Frustrating spins 1/2 and 3/2 on a doubly bridged pair of tetrahedra

Sites 1, 2, 7, 8 have spin s = 3/2; sites 3, 4, 5, 6 have spin s = 1/2. H = Σ J Sᵢ·Sⱼ over 14 bonds:
J = 1 on 1–3, 2–3, 3–4, 5–6, 6–7, 6–8
J = −1 on 3–6, 4–5
J = x on 1–2, 1–4, 2–4, 5–7, 5–8, 7–8
As x rises from 0, bound the first point x* at which the ground state's total spin changes.

Bounds are rounded outwards (lower ones down, upper ones up), and the intercepts and slopes of the states' lines are rounded up. Percentages come from the printed bounds.

Write H = A + xB. For x ≤ 0, Lieb–Mattis applies to the sublattices {1,2,4,5,7,8} and {3,6}, of spins 4×3/2 + 2×1/2 = 7 and 2×1/2 = 1, so S = 6. Let E be the lowest energy with S = 6, and F that of the other 8 sectors. Certified diagonalization (<0.1 s) gives, at x = 0:
S | multiplets | energy ≥ | slope ⟨B⟩ ≤
2 | 152 | −4.415 | 6.453
3 | 140 | −4.523 | 6.686
4 | 100 | −4.642 | 6.946
5 | 56 | −4.768 | 7.219
6 | 24 | −4.899 | 7.499
7 | 7 | −1.001 | 7.501
8 | 1 | 2.999 | 7.501
The 2 sectors left out have energy ≥ −4.322.

Split B into solvable pieces, with S(…) summing spins:
  0.5 S(1,2,4)² ≥ 0.5×(1/2)×(3/2) = 0.375; likewise S(5,7,8)²
Subtract the squares' s(s+1) terms, 2×3.75 + 1×0.75 = 8.25. So B ≥ 2×0.375 − 8.25 = −7.5. By Weyl, F ≥ −4.768 − 7.5x while E's state at x = 0 gives E ≤ −4.898 + 7.499x, so x* ≥ 0.13/14.999 ≥ 0.00866.

E and F are concave, so they lie above their chords and below their states' lines ⟨A⟩ + x⟨B⟩. The spin holds while one of E's lines is under F's chords, and has changed once one of F's lines is under E's chords. A coarse scan first finds the spin changed at x = 0.5, so start there.
x = 0.5: E ≥ −1.15 with line −4.898 + 7.498x, and F ≥ −5.483 (S = 0) with line −1.732 − 7.499x.
  −4.898 + 7.498x minus F's chord is −0.13 at 0 and 4.334 at 0.5, so x* ≥ 0.5×0.13/4.464 ≥ 0.014.
  −1.732 − 7.499x minus E's chord is 3.167 at 0 and −4.3315 at 0.5, so x* ≤ 0.5×3.167/7.4985 ≤ 0.22.
x = 0.1: E ≥ −4.149 with line −4.898 + 7.499x, and F ≥ −4.055 (S = 5) with line −4.755 + 7.018x.
  [0, 0.1] is safe: at worst, at 0.1, −4.148 < −4.055.
  −4.898 + 7.498x minus F's chord is −0.0932 at 0.1 and 4.334 at 0.5, so x* ≥ 0.1 + 0.4×0.0932/4.4272 ≥ 0.10.
x = 0.25: E ≥ −3.024 with line −4.898 + 7.499x, and F ≥ −3.952 (S = 2) with line −2.824 − 4.505x.
  −4.898 + 7.498x minus F's chord is −0.0932 at 0.1 and 0.9285 at 0.25, so x* ≥ 0.1 + 0.15×0.0932/1.0217 ≥ 0.113.
  −2.824 − 4.505x minus E's chord is 0.8745 at 0.1 and −0.92625 at 0.25, so x* ≤ 0.1 + 0.15×0.8745/1.80075 ≤ 0.173.
x = 0.15: E ≥ −3.774 with line −4.898 + 7.499x, and F ≥ −3.799 (S = 4) with line −3.941 + 0.959x.
  −4.898 + 7.498x minus F's chord is −0.0932 at 0.1 and 0.0257 at 0.15, so x* ≥ 0.1 + 0.05×0.0932/0.1189 ≥ 0.1391.
  −3.941 + 0.959x minus E's chord is 0.3039 at 0.1 and −0.02315 at 0.15, so x* ≤ 0.1 + 0.05×0.3039/0.32705 ≤ 0.1465.
x = 0.145: E ≥ −3.8113 with line −4.8985 + 7.4987x, and F ≥ −3.8164 (S = 5) with line −4.3963 + 4.0001x.
  −4.8985 + 7.4987x minus F's chord is −0.09363 at 0.1 and 0.0052115 at 0.145, so x* ≥ 0.1 + 0.045×0.09363/0.0988415 ≥ 0.1426.
  −4.3963 + 4.0001x minus E's chord is 0.15271 at 0.1 and −0.0049855 at 0.145, so x* ≤ 0.1 + 0.045×0.15271/0.1576955 ≤ 0.1436.
x = 0.143: E ≥ −3.8263 with line −4.8985 + 7.4987x, and F ≥ −3.8244 (S = 5) with line −4.3963 + 4.0001x.
  [0.1, 0.143] is safe: at worst, at 0.143, −3.826 < −3.825.
  −4.8985 + 7.4987x minus F's chord is −0.0017859 at 0.143 and 0.0052115 at 0.145, so x* ≥ 0.143 + 0.002×0.0017859/0.0069974 ≥ 0.1435.

So 0.1435 ≤ x* ≤ 0.1436. The width is 0.070% of the lower end, and Weyl's bound reached 6.0% of that end. To first order in x, S = 3 would cross at (−4.523 + 4.899)/(7.499 − 6.686) ≈ 0.462. Classical spins start to cant near 0.143. Further diagonalization finds a ground state with S = 5 at x = 0.144; S = 0 at x = 0.5, 1, 1.5, 2, 3, 5 and 10.